Lattice gas on the bcc lattice, with a hard core, V₂ and V₃

The infinite bcc lattice consists of the integer points (x, y, z) with all three coordinates even or all odd, with metric R² = x² + y² + z². Each site has an occupation n = 0 or 1, and H = Σ V nᵢnⱼ, counting each pair once, with couplings labelled by symmetry class. No two particles may form a pair of class 1.

class | R² | example | pairs per site
1 | 3 | (0,0,0) to (1,1,1) | 4
2 | 4 | (0,0,0) to (2,0,0) | 3
3 | 8 | (0,0,0) to (2,2,0) | 6

Bound the least energy per site E₀ at each density θ from 0 to 1/4, for (V₂, V₃) = (3, 1).

With spatial averages θ = ⟨n⟩ and P = ⟨nᵢnⱼ⟩, the energy per site is E = 3V₂P₂ + 6V₃P₃. An inequality that holds in every state of a small cluster can be averaged over all the cluster's symmetry images. That makes it a linear constraint on these moments in any configuration, periodic or not. Below, a, b, c, … are the values on a cluster's sites, in order, and brackets give the classes of their pairs. Coexisting domains of two structures attain the chord between their points (θ, E). Kanamori's method proves a chord to be E₀ by writing E minus the chord as a sum of nonnegative terms.

For (3, 1), E = 9P₂ + 6P₃. A search of periodic cells suggests these structures, with moments (θ, P₂, P₃):
I: the empty lattice; (0, 0, 0); E = 0
II: particles only at (0,0,0), with periods (2,2,2), (2,−2,2), (−2,2,2) (8-site cell, space group Im-3m); (1/8, 0, 0); E = 0
III: particles only where x − 4y + z ≡ 0 mod 12 (6-site cell, space group C2/m); (1/6, 0, 1/36); E = 1/6
IV: particles only where 3x − z ≡ 0 mod 8 (4-site cell, space group Immm); (1/4, 1/12, 1/24); E = 1

Chord I–II is exact, as E = 9P₂ + 6P₃ ≥ 0.
On the 15-site cluster a (1,1,−1), b (0,0,0), c (2,0,0), d (0,2,0), e (2,2,0), f (1,−1,1), g (−1,1,1), k (1,1,1), l (3,1,1), m (1,3,1), o (0,0,2), p (2,0,2), r (0,2,2), s (2,2,2), t (1,1,3), add these lines, whose means follow the arrows:
  −(a + b + c + d + e + f + g + l + m + o + p + r + s + t) − 2k → −16θ
  ak + bc + bd + bo + ce + cp + de + dr + es + fk + gk + kl + km + kt + op + or + ps + rs → 18P₂
  af + ag + al + am + be + bp + br + cd + co + cs + do + ds + ep + er + fg + fl + ft + gm + gt + lm + lt + mt + os + pr → 24P₃
Over 517 allowed states the least sum is −2, so L₁ = 1 − 8θ + 9P₂ + 12P₃ ≥ 0.
Chord II–III is exact, as E − (4θ − 1/2) = (1/2)L₁ + (9/2)P₂ ≥ 0.
On the octahedron a (1,1,−1), b (0,0,0), c (2,0,0), d (0,2,0), e (2,2,0), f (1,1,1) [ab, ac, ad, ae, bf, cf, df, ef excluded; af, bc, bd, ce, de in class 2; be, cd in 3], the integer N = a+b+c+d+e+f has ⟨N⟩ = 6θ and ⟨N²⟩ = 6θ + 10P₂ + 4P₃, so (N−1)(N−2) ≥ 0 gives L₂ = 1 − 6θ + 5P₂ + 2P₃ ≥ 0.
On a (0,0,−2), b (1,−1,−1), c (−1,1,−1), d (1,1,−1), e (0,−2,0), f (−2,0,0), g (0,0,0), k (2,0,0), l (0,2,0), m (2,2,0), o (−1,−1,1), p (1,−1,1), r (−1,1,1), s (1,1,1), t (3,1,1), u (1,3,1), v (0,0,2), w (2,0,2), β (0,2,2), γ (1,1,3), add:
  −(a + b + c + e + f + m + o + t + u + w + β + γ) − 10(d + k + l + p + r + v) − 13(g + s) → −98θ
  10(ds + gk + gl + gv + ps + rs) + 2(bd + bp + cd + cr + km + kw + lm + lβ + op + or + vw + vβ) → 84P₂
  9(dp + dr + kl + kv + lv + pr) + 2(ak + al + bc + bo + co + dt + du + ek + ev + fl + fv + mw + mβ + pt + pγ + ru + rγ + wβ) + ae + af + bs + cs + ef + gm + gw + gβ + os + tu + tγ + uγ → 102P₃
  6(dv + kr + lp) + as + es + fs + gt + gu + gγ − (ao + ap + ar + bf + bm + bw + ce + cm + cβ + de + df + er + fp + ku + kγ + lt + lγ + mγ + ow + oβ + tv + tβ + uv + uw) → 0, in a further class 4, with R² = 11
  am + bt + cu + ew + fβ + oγ − (br + cp + do + kβ + lw + mv) → 0, in a further class 5, with R² = 12
  at + au + et + eγ + fu + fγ − 2(bβ + cw + mo) → 0, in a further class 7, with R² = 19
Over 3,829 allowed states the least sum is −14, so L₃ = 7 − 49θ + 42P₂ + 51P₃ ≥ 0.
On a cluster of 22 sites, optimized weights (not listed), checked on all 10,065 allowed states, give L₄ = 5 − 32θ + 33P₂ + 16P₃ ≥ 0.
Chord III–IV is not proved: E − (10θ − 25/16) = (21/32)L₂ + (1/16)L₃ + (3/32)L₄ ≥ 0 falls 1/16 short, at moments (127/640, 1/40, 21/640) for which no structure was found.

So at chemical potential μ the ground state has θ = 1/8 for 0 < μ < 4. This leaves out the structures next to an unproved chord. A linear program at fixed θ also bounds E₀, starting from the range that the one-site moment leaves each term alone (Fréchet's inequalities). The table gives its bound at the θ of II, III and IV as larger clusters are admitted, and the worst gap there, relative to |E| = 1 of IV.

θ | 1/8 | 1/6 | 1/4 | gap
each term alone (Fréchet) | 0 | 0 | 0 | 100%
plus L on ≤ 6 sites | 0 | 0 | 9/10 | 17%
plus L on ≤ 15 sites | 0 | 1/6 | 13/14 | 7.1%
plus L on ≤ 20 sites | 0 | 1/6 | 37/38 | 2.6%
plus L on ≤ 22 sites | 0 | 1/6 | 37/38 | 2.6%

The searches whose results were kept took 0.9 s.